Periodic minorants for the fluxonium potential 2φ² − 2 cos φ

A Josephson junction shunted by an inductor, at zero flux, has H = 4n² + V in units of its charging energy, with V = 2φ² − 2 cos φ. Here n = −i d/dφ, and φ runs over the whole line. Bound the two lowest levels, E₀ and E₁.

Bounds, including those on π² and E₁ − E₀, are rounded outwards (lower ones down, upper ones up). Gaps come from the printed numbers.

Replacing the cosine by −2 leaves an oscillator of frequency √32, so E₀ ≥ 0.82 and E₁ ≥ 6.48. To do better, take a whole number M, put z = cos(φ/M), and keep the first J of the positive terms in φ² = M²[2(1 − z) + (1/3)(1 − z)² + (4/45)(1 − z)³ + …], for |φ| ≤ πM. Neumann cuts at ±πM only lower the levels, so in each parity the lesser of the inner level and the least V outside is a lower bound. With M = 2, V > 76.4 outside, as π² > 9.8, and J = 1 gives V ≥ −4z² − 16z + 18 inside. The inner problem's lowest even and odd states ψ have the sign of a factor G, so μₜ = ∫zᵗGψ dφ are moments of a positive measure (Handy and Bessis). Write (H − E)Gh(z) = GR, with primes for d/dz. Then ∫GRψ dφ = 0 is their recursion.
For E₀, with G = 1 and μ₀ = 1:
  R = (z² − 1)h″ + zh′ + (−4z² − 16z + 18 − E)h
  −4μₜ₊₂ − 16μₜ₊₁ + [(t² + 18) − E]μₜ − t(t − 1)μₜ₋₂ = 0
  μ₂ = 4.5 − 0.25E − 4μ₁
  μ₃ = −18 + E + 20.75μ₁ − 0.25Eμ₁
  μ₄ = (1540 − 104E + E² − 1680μ₁ + 32Eμ₁)/16
At E = 1.17,
  h = z⁴ − z³ + z² − 0.3z + 0.15
  h′ = 4z³ − 3z² + 2z − 0.3
  h″ = 12z² − 6z + 2
  R = −4z⁶ − 12z⁵ + 44.83z⁴ − 40.63z³ + 13.03z² − 1.749z + 0.5245
R is positive for −1 < z < 1. As h > 0 too, the local energy E + R/h exceeds E, and E₀ > 1.17 (Barta).
For E₁, with G = sin(φ/4) and μ₀ = 1:
  R = (z² − 1)h″ + (2z + 1)h′ + (−4z² − 16z + 18.25 − E)h
  −4μₜ₊₂ − 16μₜ₊₁ + [0.25(4t² + 4t + 73) − E]μₜ + tμₜ₋₁ − t(t − 1)μₜ₋₂ = 0
  μ₂ = (73 − 4E − 64μ₁)/16
  μ₃ = (−288 + 16E + 337μ₁ − 4Eμ₁)/16
  μ₄ = (25385 − 1704E + 16E² − 27648μ₁ + 512Eμ₁)/256
At E = 7.7,
  h = z⁶ + z⁵ + 1.4z⁴ + 2.2z³ + 2.07z² + 1.04z + 0.298
  h′ = 6z⁵ + 5z⁴ + 5.6z³ + 6.6z² + 4.14z + 1.04
  h″ = 30z⁴ + 20z³ + 16.8z² + 13.2z + 4.14
  R = −4z⁸ − 20z⁷ + 30.95z⁶ + 15.35z⁵ − 25.71z⁴ − 2.07z³ + 6.2265z² − 0.776z + 0.0439
R is positive for −1 < z < 1, with minimum 0.011 at z ≈ 0.688. Also h > 0, so E₁ > 7.7.

The table has the best bounds found for other M and J too, each with an exactly checked h. Diagonalization guides the choice of M, E and the highest moment, and the times leave out the lower orders run first. The gap is from E₀'s lower bound to its best upper bound, which is given below, relative to E₁ − E₀ ≈ 6.61.

M | J | highest moment in either parity | E₀ ≥ | E₁ ≥ | gap | seconds
2 | 1 | 12 | 1.337 | 7.74 | 0.0072 | 0.2
2 | 2 | 12 | 1.3800 | 7.965 | 6.8×10⁻⁴ | 0.2
3 | 1 | 16 | 1.363 | 7.88 | 0.0032 | 0.3
3 | 3 | 20 | 1.384395 | 7.99840 | 1.1×10⁻⁵ | 0.4
4 | 4 | 24 | 1.3844657 | 7.9990649 | 2.3×10⁻⁷ | 0.6
5 | 8 | 32 | 1.38446723016 | 7.9990746238 | 8.9×10⁻¹¹ | 2

For M = 3 and J = 3 the potential is −9.6z³ + 10.8z² − 46.8z + 43.6. Moments up to z⁴, z⁸, z¹² and z¹⁶ give E₀ ≥ −1.8, 1.23, 1.3833 and 1.384395.

From above, a Gaussian of variance v, and φ times it, have the energies
  1/v + 2v − 2 exp(−0.5v)
  3/v + 6v − 2(1 − v) exp(−0.5v)

oscillator states of each parity | v | E₀ ≤ | E₁ ≤
1 | 0.7 | 1.420 | 8.063
4 | 0.7 | 1.3844698 | 7.999087
12 | 0.7 | 1.38446723075 | 7.9990746326
45 | 0.3 | 1.38446723108 | 7.9990746329

So the best bounds put the transition energy E₁ − E₀ in [6.61460739305, 6.61460740244].